Choosing moments to bound the energy of an acyclic C₁₀H₁₂ non-Kekulé diradical in the Pariser–Parr–Pople model

The molecule is C₁₀H₁₂, with the SMILES [CH2]C(=C)C=CC([CH2])=CC=C. Its 10 carbons, numbered in that order, have one π orbital each, and the nine bonds are 1–2–3, 4–5–6–7, 8–9–10, 2–4 and 6–8. The Hamiltonian is H = −t Σ hᵢⱼ + U Σ nᵢ↑nᵢ↓ + Σ Vᵢⱼ(nᵢ − 1)(nⱼ − 1), where hᵢⱼ = Σσ (c†ᵢσ cⱼσ + h.c.) hops along a bond. Here t = 2.4 eV and U = 11.26 eV. The geometry is idealized as flat, with bonds of 1.4 Å and 120° angles; 1–2–4–5, 2–4–5–6, 4–5–6–8, 5–6–8–9 and 6–8–9–10 are trans. The last sum has each pair of atoms once. At r Å apart, Vᵢⱼ is Ohno's form U/√(1 + (Ur/14.4)²) rounded to 0.01 eV, which at the shortest distances gives 7.59 eV at 1.40 Å, 5.25 eV at 2.425 Å and 4.68 eV at 2.80 Å.

E₀ is the lowest energy of this finite lattice model with 10 π electrons. Which of 10 families of constraints raise a lower bound on it most cheaply?

Bounds are rounded outwards (lower ones down, upper ones up). Unless stated otherwise, gaps and percentages come from the printed numbers.

The Hückel levels are ±4.927, ±4.157, ±2.901, ±1.368 and 0 (twice) eV, so 10 free electrons leave an open shell, with two in the two orbitals at 0 eV, at a total of −26.71 eV. With the interaction, the best determinant found, which breaks spin symmetry with |n↑ − n↓| up to 0.71, gives E₀ ≤ −17.762 eV, and a Lanczos vector of spin 0 over 63,504 determinants gives E₀ ≤ −18.862 eV. Their difference, 1.100 eV, serves as the correlation energy.

A ground state makes the matrix ⟨A†B⟩ positive semidefinite for A, B in any list of operators, and has ⟨A†(Σnᵢ − 10)⟩ = 0, so the least ⟨H⟩ under these conditions is a lower bound. The first list has 1, cᵢσ, nᵢ, nᵢ↑nᵢ↓, cᵢ↑cᵢ↓, the spins Sᵢ and their adjoints. Averaging over spin rotations and particle–hole conjugation leaves 215 unknown moments, and the bound is −26.706 eV, which up to rounding is no better than dropping the interaction. No state has the optimal moments found. They make atom 2 empty, single and double with probabilities p₀ = 0.000, p₁ = 1.000 and p₂ = 0.000, for which Cauchy–Schwarz limits √(⟨h₁₂⟩² + ⟨h₂₃⟩² + ⟨h₂₄⟩²) to √(8p₁)(√p₀ + √p₂) = 0.00, yet they have √(1.292² + 1.292² + 0.805²) = 2.00.

At atom 2 the equations of motion are
  [c₂↑, H] = −2.4c₁↑ − 2.4c₃↑ − 2.4c₄↑ + 11.26n₂↓c₂↑ + φc₂↑,
  [n₂↓c₂↑, H] = 11.26n₂↓c₂↑ + φn₂↓c₂↑ − 2.4(n₂↓c₁↑ − S⁻₂c₁↓ + c†₁↓c₂↑c₂↓) − 2.4(n₂↓c₃↑ − S⁻₂c₃↓ + c†₃↓c₂↑c₂↓) − 2.4(n₂↓c₄↑ − S⁻₂c₄↓ + c†₄↓c₂↑c₂↓),
where φ = 7.59(n₁ − 1) + 7.59(n₃ − 1) + 7.59(n₄ − 1) + 5.25(n₅ − 1) + … is the potential of the other atoms.
They suggest some of these 10 candidates, each taken together with adjoints, spin-rotated images and i ↔ j:
- Hubbard operators: nᵢ↓cᵢ↑ on the 10 atoms
- bond hops: c†ᵢσ cⱼσ′ on the 9 bonds
- bond pairs: cᵢσ cⱼσ′ on the 9 bonds
- spin-dressed electrons: Sᶻᵢcⱼ↑ + S⁻ᵢcⱼ↓ on the 9 bonds
- charge-dressed electrons: nᵢcⱼ↑ on the 9 bonds
- pair-dressed holes: c†ⱼ↓cᵢ↑cᵢ↓ on the 9 bonds
- electron triples: cᵢ↑cᵢ↓cⱼ↑ on the 9 bonds
- assisted hops: Σσ (nᵢ,−σ − ½)c†ᵢσ cⱼσ on the 9 bonds
- distant hops: c†ᵢσ cₖσ′ on the 10 pairs i, k two bonds apart
- two-site density matrices: ρ ⪰ 0 on the 9 bonds

Each round tries every candidate left. The table gives the share of the remaining gap that it closes, and in brackets the moments that it adds. Of those that close at least 2% and a third of the round's largest share, the best per added moment is kept. A row ends when its family is kept. We stop after six rounds. Figures for sets whose bounds aren't printed use unrounded values.

candidate | round 1 | round 2 | round 3 | round 4 | round 5 | round 6
Hubbard operators | 54% (65) | 43% (56)
bond hops | 83% (206) | 78% (206) | 63% (206)
bond pairs | 32% (72) | 11% (72) | 0% (72) | 13% (52) | 15% (52)
spin-dressed electrons | 0% (143) | 38% (134) | 31% (206) | 43% (196)
charge-dressed electrons | 45% (143) | 26% (134) | 41% (206) | 18% (196) | 25% (300) | 23% (300)
pair-dressed holes | 32% (124) | 17% (124) | 5% (196) | 5% (176) | 31% (300) | 21% (300)
electron triples | 0% (91) | 2% (82) | 0% (82) | 12% (72) | 0% (72) | 0% (72)
assisted hops | 32% (421) | 18% (412) | 7% (412) | 10% (392) | 19% (392) | 14% (392)
distant hops | 0% (335) | 4% (335) | 1% (315) | 42% (279) | 34% (263) | 35% (247)
two-site density matrices | 28% (9)

round | added | moments | largest block | seconds for the kept set | E₀ ≥ | gap/correlation energy
1 | two-site density matrices | 224 | 11 | 0.2 | −24.505 | 513%
2 | Hubbard operators | 280 | 20 | 0.2 | −22.051 | 290%
3 | bond hops | 486 | 20 | 0.4 | −20.051 | 108%
4 | spin-dressed electrons | 682 | 38 | 0.6 | −19.541 | 62%
5 | bond pairs | 734 | 38 | 0.8 | −19.442 | 53%
6 | distant hops | 981 | 38 | 1.3 | −19.239 | 34%

The spin-dressed electrons work together with the two-site density matrices: they raise the bound by under 0.001 eV in round 1, but by 2.162 eV in round 2. Once the bond hops are in, the gain from charge-dressed electrons falls from 1.314 eV to 0.211 eV. Leaving one family out of the final set multiplies its gap by 1.02 (two-site density matrices), 1.12 (Hubbard operators), 5.4 (bond hops), 1.77 (spin-dressed electrons), 1.19 (bond pairs) and 1.54 (distant hops).

Here are some uncertified moments of the optima found, beside the trial state's. Spin correlations are left out where the energy needn't fix them yet.

moment | round 1 | round 2 | round 6 | trial state
⟨n₁↑n₁↓⟩ | 0.048 | 0.083 | 0.104 | 0.106
⟨n₂↑n₂↓⟩ | 0.070 | 0.204 | 0.200 | 0.201
⟨n₃↑n₃↓⟩ | 0.057 | 0.098 | 0.108 | 0.110
⟨n₄↑n₄↓⟩ | 0.084 | 0.192 | 0.175 | 0.177
⟨n₅↑n₅↓⟩ | 0.084 | 0.189 | 0.177 | 0.179
⟨n₆↑n₆↓⟩ | 0.064 | 0.204 | 0.200 | 0.200
⟨n₇↑n₇↓⟩ | 0.057 | 0.116 | 0.122 | 0.130
⟨h₁₂⟩ | 1.160 | 1.221 | 1.203 | 1.213
⟨h₂₃⟩ | 1.252 | 1.282 | 1.220 | 1.234
⟨h₂₄⟩ | 1.034 | 0.833 | 0.786 | 0.717
⟨h₄₅⟩ | 1.494 | 1.602 | 1.562 | 1.605
⟨h₅₆⟩ | 1.016 | 0.851 | 0.809 | 0.741
⟨h₆₇⟩ | 1.267 | 1.375 | 1.329 | 1.389
⟨h₆₈⟩ | 1.097 | 1.040 | 1.017 | 0.968
⟨S₁·S₂⟩ | – | – | −0.250 | −0.252
⟨S₂·S₃⟩ | – | – | −0.252 | −0.257
⟨S₂·S₄⟩ | – | – | −0.110 | −0.085
⟨S₄·S₅⟩ | – | – | −0.377 | −0.381
⟨S₅·S₆⟩ | – | – | −0.112 | −0.090
⟨S₆·S₇⟩ | – | – | −0.291 | −0.307

With the multipliers checked in interval arithmetic, the families kept give −19.239 ≤ E₀ ≤ −18.862 eV. For the plain Hubbard model on the same graph, in units of t, here is the bracket with the first list and Hubbard operators, and the share of it that one more family closes.

model | Hubbard, U = 1t | Hubbard, U = 2t | Hubbard, U = 4t
E₀ ≤ | −9.048 | −7.378 | −5.078
E₀ ≥ | −9.350 | −7.964 | −6.007
bond hops | 2% | 10% | 16%
bond pairs | 0% | 0% | 0%
spin-dressed electrons | 62% | 60% | 58%
charge-dressed electrons | 14% | 17% | 20%
pair-dressed holes | 11% | 10% | 8%
electron triples | 0% | 0% | 0%
assisted hops | 0% | 0% | 0%
distant hops | 0% | 0% | 0%
two-site density matrices | 0% | 0% | 0%